Exact dimer ground states of a spin-(3/2, 3/2, 1) chain with one dimer and a lone spin per cell

Each cell n ∈ ℤ has spins aₙ, bₙ and cₙ of lengths 3/2, 3/2 and 1 (ħ = 1), in that order. With Tₙ = aₙ + bₙ,

H = D + λV, D = Σₙ 0.5 Tₙ², V = Σₙ [aₙ·Tₙ₊₁ + bₙ·Tₙ₊₁ + cₙ·Tₙ].

Singlets on these dimers have energy 0. Bracket the range −λ₋ ≤ λ ≤ λ₊ in which no state is lower.

Bounds are rounded outwards (lower ones down, upper ones up).

If C is a spin, or a sum of spins, outside a dimer of total spin T, and has length at most ℓ, then −r T²/2 ≤ C·T ≤ ℓ T²/2, with r = 1 for ℓ = ½ and ℓ + 1 otherwise, the triplet being the worst case. H ≥ 0 as long as each dimer's term in D pays for its terms in λV.

For λ > 0, the terms of V, grouped by dimer, obey (aₙ₋₁ + bₙ₋₁ + cₙ)·Tₙ ≥ −5 Tₙ²/2, so λ₊ ≥ 1/5. H is also the sum of the translates of

0.375 T₁² + 0.125 T₂² + λ[a₁·T₂ + b₁·T₂ + c₁·T₁],

which on a₁…b₂ first turns negative at |λ| = 0.3750 for total spin 0, 1/3 for 1, 0.3750 for 2 and 0.4500 for 3 (and no sooner for any other), so λ₊ ≥ 1/3.

Any state with ⟨λV⟩ < 0 wins once |λ| > ⟨D⟩/|⟨V⟩|. Trial states that gained little or nothing are left out. As a product state that repeats every two cells, point a₁, b₁, c₂ up and c₁, a₂, b₂ down. Per cell this has ⟨D⟩ = 6 and ⟨V⟩ = −12, so λ₊ ≤ 1/2. The best state of a finite run, with singlets and unpolarized lone spins elsewhere, gives λ₊ ≤ 0.4306 on a₁…c₂ (total spin 0). Matrix-product states of bond dimension χ give λ₊ ≤ 1.0003/2.5794 ≤ 0.3879 (χ = 8), 1.0001/2.6068 ≤ 0.3837 (χ = 16) and 1.0000/2.6121 ≤ 0.3829 (χ = 32). Optimally weighted clusters of up to 7 spins add nothing visible to 1/3. So 1/3 ≤ λ₊ ≤ 0.3829. The upper bound comes from the state with χ = 32, by a separate certificate that is not printed.

For λ < 0, the terms of −V, grouped by dimer, obey −(aₙ₋₁ + bₙ₋₁ + cₙ)·Tₙ ≥ −4 Tₙ²/2, so λ₋ ≥ 1/4. H is also the sum of the translates of

0.25 T₁² + 0.25 T₂² + λ[a₁·T₂ + b₁·T₂ + c₁·T₁],

which on a₁…b₂ first turns negative at |λ| = 0.5000 for total spin 2, 0.5000 for 3, 0.5000 for 4 and 0.5000 for 5 (and no sooner for any other), so λ₋ ≥ 0.5.

As a product state that repeats every cell, point a₁, b₁, c₁ up. Per cell this has ⟨D⟩ = 6 and ⟨V⟩ = 12, so λ₋ ≤ 1/2. So λ₋ = 1/2 exactly.